Exactly solvable pieces for the spin-1/2 Heisenberg model on the bilayer J₁–J₂ honeycomb lattice, J = (1, −1/2, −1/3)

Spins 1/2 sit on the infinite bilayer J₁–J₂ honeycomb lattice. Its 2D cell has four sites (A1 to A4), and A2(−1,0) is A2 shifted by (−1,0) cells. Each cell's 20 bonds form three symmetry classes:
class 1, J₁ = 1: A1–A2, A1–A2(−1,0), A1–A2(0,−1), A3–A4, A3–A4(1,0), A3–A4(0,1) (in a layer, making separate nets)
class 2, J₂ = −1/2: A1–A1(1,0), A1–A1(0,1), A1–A1(1,−1), A2–A2(1,0), A2–A2(0,1), A2–A2(1,−1), A3–A3(1,0), A3–A3(0,1), A3–A3(1,−1), A4–A4(1,0), A4–A4(0,1), A4–A4(1,−1) (in a layer, making separate nets)
class 3, J₃ = −1/3: A1–A4, A2–A3 (rungs, making dimers)
H = Σ J Sᵢ·Sⱼ counts each bond once, with ħ = 1. Bound the ground-state energy per site, e.

Decimal bounds are rounded outwards (lower ones down, upper ones up). Gaps and percentages come from the printed numbers.

Let cₖ be the mean of ⟨S·S⟩ over class k. The classes have 3/2, 3 and 1/2 bonds per site, so e = (3/2)c₁ − (3/2)c₂ − (1/6)c₃. An operator inequality on a small piece, averaged over its symmetry copies, constrains c₁, c₂ and c₃ in any state. Minimizing e under such constraints gives a lower bound. A piece's sites are numbered as listed, and a sum of spins shares its letter with its quantum number.

Single bonds allow −3/4 ≤ c₁, c₂, c₃ ≤ 1/4, so e ≥ −37/24, with the optimum c = (−3/4, 1/4, 1/4).

Stars.
(a) On the three-arm star {A1, A2, A2(−1,0), A2(0,−1)}, K = S₂+S₃+S₄ and T = S₁+K give S₁·K = (1/2)T(T+1) − (1/2)K(K+1) − 3/8, with minimum −5/4 at (K, T) = (3/2, 1) (next −3/4 at (1/2, 0), then 1/4 at (1/2, 1)). Its three bonds of class 1 give 3c₁ ≥ −5/4, which the last optimum's −9/4 violates.
By c₂ ≤ 1/4, c₃ ≤ 1/4 and (a), e = (3/2)(−c₂) + (1/6)(−c₃) + (1/2)(3c₁) ≥ −3/8 − 1/24 − 5/8 = −25/24, now at c = (−5/12, 1/4, 1/4).

Simplices.
(b) On the triangle {A1, A2, A1(1,0)}, T = S₁+S₂+S₃ gives S₁·S₂ + S₁·S₃ + S₂·S₃ = (1/2)T(T+1) − 9/8, with minimum −3/4 at T = 1/2 (next 3/4 at 3/2). Its bonds 1–2, 2–3 (class 1) and 1–3 (class 2) give 2c₁ + c₂ ≥ −3/4, which the last optimum's −7/12 satisfies.
They gain nothing, as c = (−5/12, 1/4, 1/4) still satisfies all 3 inequalities kept for these pieces. The others are 3c₂ ≥ −3/4, from equal weights on the triangle {A1, A1(1,0), A1(1,−1)}; and 3c₁ + 3c₂ ≥ −3/2, from equal weights on the tetrahedron {A1, A2, A1(1,0), A1(0,1)}.

Complete multipartite pieces gain nothing, as c = (−5/12, 1/4, 1/4) still satisfies all 5 inequalities kept for these pieces, which aren't listed here.

Pieces with weighted inner bonds.
(c) On the tailed triangle {A1, A2(−1,0), A2, A2(0,−1)}, K = S₃+S₄, L = S₂+K and T = S₁+L give 2S₁·L + S₃·S₄ = T(T+1) − L(L+1) + (1/2)K(K+1) − 3/2, with minimum −9/4 at (K, L, T) = (0, 1/2, 0) and (1, 3/2, 1) (next −5/4 at (1, 1/2, 0)). Its bonds 1–2, 1–3, 1–4 (class 1) and 3–4 (class 2), counted with their weights, give 6c₁ + c₂ ≥ −9/4, which the last optimum's −9/4 just meets.
They gain nothing, as c = (−5/12, 1/4, 1/4) still satisfies all 91 inequalities kept for these pieces. The others aren't listed here.

Trial states give upper bounds.
Put A2 and A3 down and A1 and A4 up in every cell. Then 6 of 6, 0 of 12 and 0 of 2 bonds are antiparallel, so c = (−1/4, 1/4, 1/4) and e ≤ −19/24 < −0.7916.
On each antiparallel bond, with i up and j down, now apply exp(−2iθ SˣᵢSʸⱼ), and write s = sin θ, u = cos θ. These gates commute, and a partner of spin S shortens a site's mean spin by u^(2S). Summing 2S over a site's partners gives m = 3. With g = uᵐ⁻¹, a gated bond's ⟨S·S⟩ is multiplied by gᵢgⱼ + s(gᵢ + gⱼ), and any other's by u^(2S) for each partner that its ends don't share:
  c₁ = −(1/4)u⁴ − (1/2)su²
  c₂ = (1/4)u⁴
  c₃ = (1/4)u⁶
At s = 0.21, c ≈ (−0.3288, 0.2284, 0.2184) and e ≤ −0.8722.

Each row keeps the pieces above it, except in the last column. Gaps run from the exact fractions above to the −0.8722 of the gated state, relative to its magnitude.
pieces added | inequalities kept for these pieces (the strongest for each left side) | e ≥ | gap | e ≥ from these and single bonds
single bonds | 6 | −1.5417 | 77% | −1.5417
stars | 18 | −1.0417 | 19% | −1.0417
simplices | 3 | −1.0417 | 19% | −1.1667
complete multipartite pieces | 5 | −1.0417 | 19% | −1.5417
pieces with weighted inner bonds | 91 | −1.0417 | 19% | −1.0417
The last column also rests on:
  for simplices, e = (9/4)(−c₂) + (1/6)(−c₃) + (3/4)(2c₁ + c₂) ≥ −9/16 − 1/24 − 9/16 = −7/6
  for pieces with weighted inner bonds, e = (7/4)(−c₂) + (1/6)(−c₃) + (1/4)(6c₁ + c₂) ≥ −7/16 − 1/24 − 9/16 = −25/24
Of the inequalities kept in all rows together, 112 aren't printed above, as no bound in the table needs them.

So −1.0417 ≤ e ≤ −0.8722. The gated state leaves slack 0.0216 in c₂ ≤ 1/4, 0.0316 in c₃ ≤ 1/4 and 0.2636 in (a). Multiplied by 3/2, 1/6 and 1/2, that is 19%, 3% and 78% of the gap of 0.1695. With e ≤ −0.8722, single bonds and the lettered inequalities force −0.417 ≤ c₁ ≤ −0.303; c₂ ≥ 0.153. Separable pairs have c₁ ≥ −1/4, so there are entangled bonds in class 1.